Consistent marginals for the spin-(½, 1) Heisenberg chain with single-ion anisotropy and a field along z

Each cell n ∈ ℤ has spins aₙ and bₙ of lengths ½ and 1 (ħ = 1), and

H = Σₙ [aₙ·bₙ + bₙ·aₙ₊₁ + 0.25 (bᶻₙ)² − 0.5 (aᶻₙ + bᶻₙ)].

Bound the ground-state energy per cell, e, by requiring a cluster's density matrix to look translation invariant.

Gaps and percentages come from the printed, rounded numbers, unless stated otherwise.

On the consecutive sites b₁, a₂, b₂, a₃, b₃, a₄, b₄ (written b₁…b₄), sharing each term equally among its copies gives

K = (1/3) (a₂·b₂ + a₃·b₃ + a₄·b₄ + b₁·a₂ + b₂·a₃ + b₃·a₄) + (1/16) [(bᶻ₁)² + (bᶻ₂)² + (bᶻ₃)² + (bᶻ₄)²] − (1/6) (aᶻ₂ + aᶻ₃ + aᶻ₄) − (1/8) (bᶻ₁ + bᶻ₂ + bᶻ₃ + bᶻ₄),

whose translates add up to H. The lowest sectors of K begin at −1.411 for total Sᶻ = ½ (131 states), −1.489 for 3/2 (101) and −1.53701 for 5/2 (59). So e ≥ −1.5371 (bounds are verified and rounded outwards). Averaged over translations, the true state has the same reduced density matrix (marginal) on b₁…b₃ and b₂…b₄, and minimizing ⟨K⟩ under that condition raises the bound to −1.5038. To see what matters, each row below requires one more operator to have the same mean on all its copies in the cluster. Each was picked for its gain and simplicity, from up to 13 tried at that step.

operator | copies' means in the previous optimal density matrix | e ≥ | part of the full gain so far | lost if only this row is dropped (from unrounded values)
bᶻₙ | 0.85, 0.76, 0.76, 0.85 | −1.5305 | 20% | 32%
aₙ·bₙ | −0.61, −0.73, −0.85 | −1.5110 | 78% | 12%
bₙ·aₙ₊₁ | −0.744, −0.708, −0.732 | −1.5085 | 86% | 9%
aᶻₙbᶻₙ | −0.277, −0.298, −0.271 | −1.5068 | 91% | 4%
(bᶻₙ)² | 0.759, 0.783, 0.776, 0.764 | −1.5058 | 94% | 3%

The multipliers of these conditions add terms that cancel between translates. Rounded, they give the certificate

K′ = 0.28 a₂·b₂ + 0.54 a₃·b₃ + 0.18 a₄·b₄ + 0.18 b₁·a₂ + 0.48 b₂·a₃ + 0.34 b₃·a₄ + 0.14 (bᶻ₂)² + 0.07 (bᶻ₃)² + 0.04 (bᶻ₄)² − 0.16 aᶻ₂ − 0.18 aᶻ₃ − 0.16 aᶻ₄ + 0.02 bᶻ₁ − 0.26 bᶻ₂ − 0.26 bᶻ₃ + 0.08 aᶻ₂bᶻ₂ − 0.14 aᶻ₃bᶻ₃ + 0.06 aᶻ₄bᶻ₄.

The lowest sectors of K′ begin at −1.495 for total Sᶻ = ½, −1.505731 for 3/2 and −1.506003 for 5/2. So e ≥ −1.5061. The last row's −1.5058 uses the multipliers before rounding, and the full −1.5038 uses all the conditions, in separate certificates.

Matrix-product states of bond dimension χ give e ≤ −1.490 (χ = 2), −1.4997 (χ = 4) and −1.50009 (χ = 8 to 32). The best product state found has −1.00996, so the correlation energy is about 0.49013. The table's three lower bounds impose no condition, equal means for the terms of H, and equal marginals. The gap from the third to −1.50009 is given relative to the correlation energy.

best cluster tried of each length | states | no condition | terms of H | marginals | gap | time
b₁a₂b₂ | 18 | −1.585 | −1.585 | −1.585 | 17% | 0.04 s
a₁…b₂ | 36 | −1.676 | −1.560 | −1.560 | 12% | 0.07 s
b₁…b₃ | 108 | −1.552 | −1.515 | −1.515 | 3.0% | 0.1 s
a₁…b₃ | 216 | −1.610 | −1.515 | −1.514 | 2.8% | 0.2 s
b₁…b₄ | 648 | −1.5371 | −1.5057 | −1.5038 | 0.76% | 1 s

Hence −1.5038 ≤ e ≤ −1.50009. The lower bound comes from the marginals on b₁…b₄, by a separate certificate that is not printed. On b₁…b₄, operators outside H close 34% of the gap left at −1.5057.

uncertified mean | optimum on 7 spins | trial state
aₙ·bₙ | −0.726 | −0.725
bₙ·aₙ₊₁ | −0.726 | −0.725
(bᶻₙ)² | 0.790 | 0.799
aᶻₙ | −0.247 | −0.257
bᶻₙ | 0.747 | 0.757
aᶻₙbᶻₙ | −0.291 | −0.298

The optimum has entropy 0.82 bits on b₁…b₄ but 1.12 on b₁…b₃, a drop that no translation-invariant state can have.

With coefficient g on O = aᶻₙ + bᶻₙ, equal marginals within a₁…b₃ and freshly optimized trial states with χ ≤ 16 give:

g | e ≥ | e ≤ | product state | gap | ⟨O⟩ at the optimum | in the trial state
−0.25 | −1.389 | −1.375 | −0.917 | 3.1% | 0.500 | 0.458
−0.5 | −1.514 | −1.50009 | −1.00996 | 2.8% | 0.500 | 0.500
−0.75 | −1.639 | −1.625 | −1.132 | 2.8% | 0.500 | 0.500
−1 | −1.764 | −1.750 | −1.268 | 2.9% | 0.500 | 0.500
−1.5 | −2.014 | −2.000 | −1.598 | 3.5% | 0.500 | 0.500